Certified correlations of the spin-(1, ½, 1) Heisenberg trimerized chain

Each cell n ∈ ℤ has spins aₙ, bₙ and cₙ of lengths 1, ½ and 1 (ħ = 1), and

H = Σₙ [aₙ·bₙ + bₙ·cₙ − 2 cₙ·aₙ₊₁].

Bound the mean of O = aₙ·aₙ₊₁, averaged over n, in every ground state, and then other correlations.

Bounds are rounded outwards (lower ones down, upper ones up). Widths come from the printed bounds.

The spectrum of O runs from −2 to 1. A matrix-product state of bond dimension χ = 16 has energy at most U = −3.3414 per cell. A ground state of H is a trial state for H + tΣₙO, so if that operator's energy is at least L(t), then t⟨O⟩ ≥ L(t) − U.

For t = 0.25, that operator is the sum of the translates of

K = a₂·b₂ + b₂·c₂ − 0.6 c₁·a₂ − 1.4 c₂·a₃ + 0.25 a₂·a₃.

The lowest sectors of K begin at −3.117 for total spin 3/2, −3.177 for 5/2 and −3.152 for 7/2. So ⟨O⟩ ≥ (−3.177 + 3.3414)/0.25 ≥ 0.657.

Averaged over translations, any state's density matrix on the consecutive sites a₁, b₁, c₁, a₂, b₂, c₂, a₃, b₃ (written a₁…b₃) has equal marginals on its first and last five spins. Minimizing the energy over all such matrices, at round values of t picked with hindsight from the optimization below, gives:

t | L(t) | ⟨O⟩
−0.5 | −3.821 | ≤ 0.960
−0.2 | −3.5318 | ≤ 0.952
−0.1 | −3.4369 | ≤ 0.955
0.05 | −3.2961 | ≥ 0.906
0.1 | −3.2498 | ≥ 0.916
0.2 | −3.1583 | ≥ 0.915

With t optimized for each side, and shown rounded, the interval closes as follows. Each row rests on separate certificates, which are not printed. At infinite t, H drops out, which leaves a bound on O alone, such as an end of its spectrum. Any |t| of 100 or more is also shown as infinite. Widths are fractions of the operator's spectral range.

best cluster tried of each length, by L(0) | L(0) | best t (lower, upper) | ⟨O⟩ | width | time
a₁…a₂ | −3.426 | 0.2279, −∞ | 0.563 to 1 (valid, but perhaps not optimal) | 15% | 0.3 s
c₁…a₃ | −3.38601 | 0.218, −∞ | 0.755 to 1 | 8.2% | 0.1 s
b₁…a₃ | −3.3490 | 0.1628, −1.4 | 0.912 to 0.996 | 2.8% | 0.2 s
a₁…a₃ | −3.3444 | 0.19, −0.30 | 0.913 to 0.963 | 1.7% | 0.4 s
a₁…b₃ | −3.3428 | 0.138, −0.18 | 0.917 to 0.952 | 1.2% | 1 s

Without any U, a₁…b₃ allows −1.501 to 1; with U = −2.99999 (χ = 1), −0.392 to 1; with U = −3.313 (χ = 2), 0.796 to 0.992.

The same method bounds other means. The last two columns, from the density matrix that gives L(0) and from the trial state, are uncertified.

operator | spectral range | proved on a₁…b₃ | width | at L(0) | trial state
aₙ·bₙ | 1.5 | −0.728 to −0.678 | 3.3% | −0.703 | −0.703
cₙ·aₙ₊₁ | 3 | 0.960 to 0.976 | 0.53% | 0.968 | 0.968
(cₙ·aₙ₊₁)² | 3 | 1 to 1.0015 | 0.050% | 1.0003 | 1.0003
aₙ·cₙ | 3 | 0.980 to 0.995 | 0.50% | 0.989 | 0.984
bₙ·aₙ₊₁ | 1.5 | −0.524 to −0.473 | 3.4% | −0.499 | −0.497
aₙ·aₙ₊₁ | 3 | 0.917 to 0.952 | 1.2% | 0.936 | 0.928
bₙ·bₙ₊₁ | 1 | 0.176 to 0.200 | 2.4% | 0.188 | 0.182
aₙ·bₙ₊₁ | 1.5 | −0.424 to −0.352 | 4.8% | −0.388 | −0.371
cₙ·aₙ₊₂ | 3 | 0.893 to 0.938 | 1.5% | 0.918 | 0.902

These averages over n have consequences. The spins aₙ and bₙ are entangled for at least some n, as −0.678 < −0.5, the limit for separable states.